Checking a proposed bound for eight Majorana fermions with six couplings

The γᵢ are Hermitian, with γᵢγⱼ + γⱼγᵢ = 2δᵢⱼ, and act on 16 states, of both fermion parities. A string is a Hermitian product such as iγ₁γ₂, and squares to 1. A bound on the lowest eigenvalue E₀ is claimed by adding the numbered lines. Is the proof sound, and is the claim true?
  (a) H = −iγ₁γ₄ − iγ₁γ₈ − γ₁γ₂γ₄γ₆ + γ₂γ₃γ₄γ₆ − γ₂γ₅γ₆γ₇ + γ₅γ₆γ₇γ₈
    (1) −iγ₁γ₄ + γ₂γ₃γ₄γ₆ ≥ −√2, as these anticommute
    (2) −γ₁γ₂γ₄γ₆ − iγ₁γ₈ + γ₅γ₆γ₇γ₈ ≥ −√3, as these anticommute
    (3) −γ₂γ₅γ₆γ₇ ≥ −1
    Claim: E₀ ≥ −1 − √2 − √3
  (b) H = −2iγ₁γ₄ − 2iγ₁γ₈ + 2γ₁γ₂γ₄γ₆ + γ₂γ₃γ₄γ₆ + 2γ₂γ₅γ₆γ₇ + 2γ₅γ₆γ₇γ₈
    (1) −2iγ₁γ₄ ≥ −2
    (2) 2γ₁γ₂γ₄γ₆ + γ₂γ₃γ₄γ₆ − 2iγ₁γ₈ + 2γ₅γ₆γ₇γ₈ ≥ −√13, as these anticommute
    (3) 2γ₂γ₅γ₆γ₇ ≥ −2
    Claim: E₀ ≥ −4 − √13
  (c) H = 2iγ₁γ₄ + iγ₁γ₈ + γ₁γ₂γ₄γ₆ + γ₂γ₃γ₄γ₆ − γ₂γ₅γ₆γ₇ − γ₅γ₆γ₇γ₈
    (1) 2iγ₁γ₄ + γ₂γ₃γ₄γ₆ ≥ −√5, as these anticommute
    (2) γ₁γ₂γ₄γ₆ + iγ₁γ₈ − γ₅γ₆γ₇γ₈ ≥ −1, as when one string is ±1 the rest have mean 0
    (3) −γ₂γ₅γ₆γ₇ ≥ −1
    Claim: E₀ ≥ −2 − √5

Proved bounds are rounded outwards (lower ones down, upper ones up). Percentages come from the rounded numbers as printed.

(a) Line by line:
(1) (−iγ₁γ₄ + γ₂γ₃γ₄γ₆)² = 2, so the minimum is −√2.
(2) (−γ₁γ₂γ₄γ₆ − iγ₁γ₈ + γ₅γ₆γ₇γ₈)² = 3, so the minimum is −√3.
(3) (−γ₂γ₅γ₆γ₇)² = 1, so the minimum is −1.
The left sides add up to H. So the proof is sound, and E₀ ≥ −1 − √2 − √3 ≥ −4.1463.

For an upper bound, start from the uniform mixture with iγ₁γ₄ = iγ₂γ₆ = iγ₅γ₇ = 1. With c = cos θ and s = sin θ, U = exp(iθG/2) has U†PU = cP + i·sPG if P anticommutes with G. Apply U in turn for
  G = iγ₂γ₈, c₁ = 15/17, s₁ = 8/17
  G = iγ₄γ₈, c₂ = 12/13, s₂ = 5/13
  G = γ₁γ₂γ₃γ₆, c₃ = 12/13, s₃ = 5/13
Only products of the fixed strings have nonzero means in the starting state, so ⟨iγ₁γ₄⟩ = c₂c₃ = 144/169, ⟨iγ₁γ₈⟩ = s₂c₃ = 60/169, ⟨γ₁γ₂γ₄γ₆⟩ = c₁c₂c₃ = 2160/2873, ⟨γ₂γ₃γ₄γ₆⟩ = −c₂s₃ = −60/169, ⟨γ₂γ₅γ₆γ₇⟩ = c₁ = 15/17, ⟨γ₅γ₆γ₇γ₈⟩ = −s₁c₂c₃ = −1152/2873. This gives ⟨H⟩ = −144/169 − 60/169 − 2160/2873 − 60/169 − 15/17 − 1152/2873 = −795/221 ≤ −3.5972.

Hence −4.1463 ≤ E₀ ≤ −3.5972, a gap of 15% of the trial energy's depth below the spectrum's mean (at 0). Numerically (uncertified) E₀ ≈ −4.0000, so the upper bound has 73% of the slack.

(b) Line by line:
(1) (−2iγ₁γ₄)² = 4, so the minimum is −2.
(2) γ₂γ₃γ₄γ₆ and iγ₁γ₈ commute, and leave the cross term 2(γ₂γ₃γ₄γ₆)(−2iγ₁γ₈) = −4iγ₁γ₂γ₃γ₄γ₆γ₈. The square is 13 − 4iγ₁γ₂γ₃γ₄γ₆γ₈, so the minimum is −√17, not −√13.
(3) (2γ₂γ₅γ₆γ₇)² = 4, so the minimum is −2.
The left sides add up to H. With line (2) corrected, the argument proves only E₀ ≥ −2 − √17 − 2 = −4 − √17 ≥ −8.1232, against the claimed −4 − √13 ≈ −7.6056.

For an upper bound, start from the uniform mixture with iγ₁γ₄ = iγ₅γ₇ = 1, iγ₂γ₆ = −1. Apply U in turn for
  G = iγ₂γ₈, c₁ = 15/17, s₁ = −8/17
  G = iγ₄γ₈, c₂ = 12/13, s₂ = 5/13
  G = γ₁γ₂γ₃γ₆, c₃ = 40/41, s₃ = 9/41
Then ⟨iγ₁γ₄⟩ = c₂c₃ = 480/533, ⟨iγ₁γ₈⟩ = s₂c₃ = 200/533, ⟨γ₁γ₂γ₄γ₆⟩ = −c₁c₂c₃ = −7200/9061, ⟨γ₂γ₃γ₄γ₆⟩ = −c₂s₃ = −108/533, ⟨γ₂γ₅γ₆γ₇⟩ = −c₁ = −15/17, ⟨γ₅γ₆γ₇γ₈⟩ = s₁c₂c₃ = −3840/9061. This gives ⟨H⟩ = −2·(480/533) − 2·(200/533) + 2·(−7200/9061) − 108/533 + 2·(−15/17) + 2·(−3840/9061) ≤ −6.9557. That does not contradict the claim.

On any set of mutually anticommuting strings P, Σ⟨P⟩² ≤ 1, because the operator Σ⟨P⟩P has the mean Σ⟨P⟩² and squares to that same number. These inequalities can be added with weights. The weighted sets
  4 × {iγ₁γ₄, iγ₁γ₈}
  3 × {γ₁γ₂γ₄γ₆, γ₂γ₃γ₄γ₆, γ₅γ₆γ₇γ₈}
  4 × {γ₂γ₅γ₆γ₇, γ₅γ₆γ₇γ₈}
  2 × {iγ₁γ₈, γ₁γ₂γ₄γ₆, γ₅γ₆γ₇γ₈}
add up to 4⟨iγ₁γ₄⟩² + 6⟨iγ₁γ₈⟩² + 5⟨γ₁γ₂γ₄γ₆⟩² + 3⟨γ₂γ₃γ₄γ₆⟩² + 4⟨γ₂γ₅γ₆γ₇⟩² + 9⟨γ₅γ₆γ₇γ₈⟩² ≤ 13. By Cauchy–Schwarz, with each squared coupling divided by its coefficient in that sum,
  ⟨H⟩² ≤ 13·(4/4 + 4/6 + 4/5 + 1/3 + 4/4 + 4/9) = 2483/45,
so E₀ ≥ −7.4282. The claim is true, though its proof was not sound.

Hence −7.4282 ≤ E₀ ≤ −6.9557, a gap of 6.8% of the trial energy's depth below the spectrum's mean (at 0). Numerically E₀ ≈ −7.3852, so the upper bound has 91% of the slack.

(c) Line by line:
(1) (2iγ₁γ₄ + γ₂γ₃γ₄γ₆)² = 5, so the minimum is −√5.
(2) (γ₁γ₂γ₄γ₆ + iγ₁γ₈ − γ₅γ₆γ₇γ₈)² = 3, so the minimum is −√3, not −1. It is reached where no one string is ±1.
(3) (−γ₂γ₅γ₆γ₇)² = 1, so the minimum is −1.
The left sides add up to H. With line (2) corrected, the argument proves only E₀ ≥ −√5 − √3 − 1 = −1 − √3 − √5 ≥ −4.9682, against the claimed −2 − √5 ≈ −4.2361.

For an upper bound, start from the uniform mixture with iγ₁γ₄ = −1, iγ₂γ₆ = iγ₅γ₇ = 1. Apply U in turn for
  G = iγ₂γ₈, c₁ = 15/17, s₁ = −8/17
  G = iγ₄γ₈, c₂ = 24/25, s₂ = 7/25
  G = γ₁γ₂γ₃γ₆, c₃ = 24/25, s₃ = −7/25
Then ⟨iγ₁γ₄⟩ = −c₂c₃ = −576/625, ⟨iγ₁γ₈⟩ = −s₂c₃ = −168/625, ⟨γ₁γ₂γ₄γ₆⟩ = −c₁c₂c₃ = −1728/2125, ⟨γ₂γ₃γ₄γ₆⟩ = c₂s₃ = −168/625, ⟨γ₂γ₅γ₆γ₇⟩ = c₁ = 15/17, ⟨γ₅γ₆γ₇γ₈⟩ = −s₁c₂c₃ = 4608/10625. This gives ⟨H⟩ = 2·(−576/625) − 168/625 − 1728/2125 − 168/625 − 15/17 − 4608/10625 ≤ −4.5100. That is below the claimed bound, so the claim is false.

Hence −4.9682 ≤ E₀ ≤ −4.5100, a gap of 10% of the trial energy's depth below the spectrum's mean (at 0). Numerically E₀ ≈ −4.7992, so the upper bound has 63% of the slack.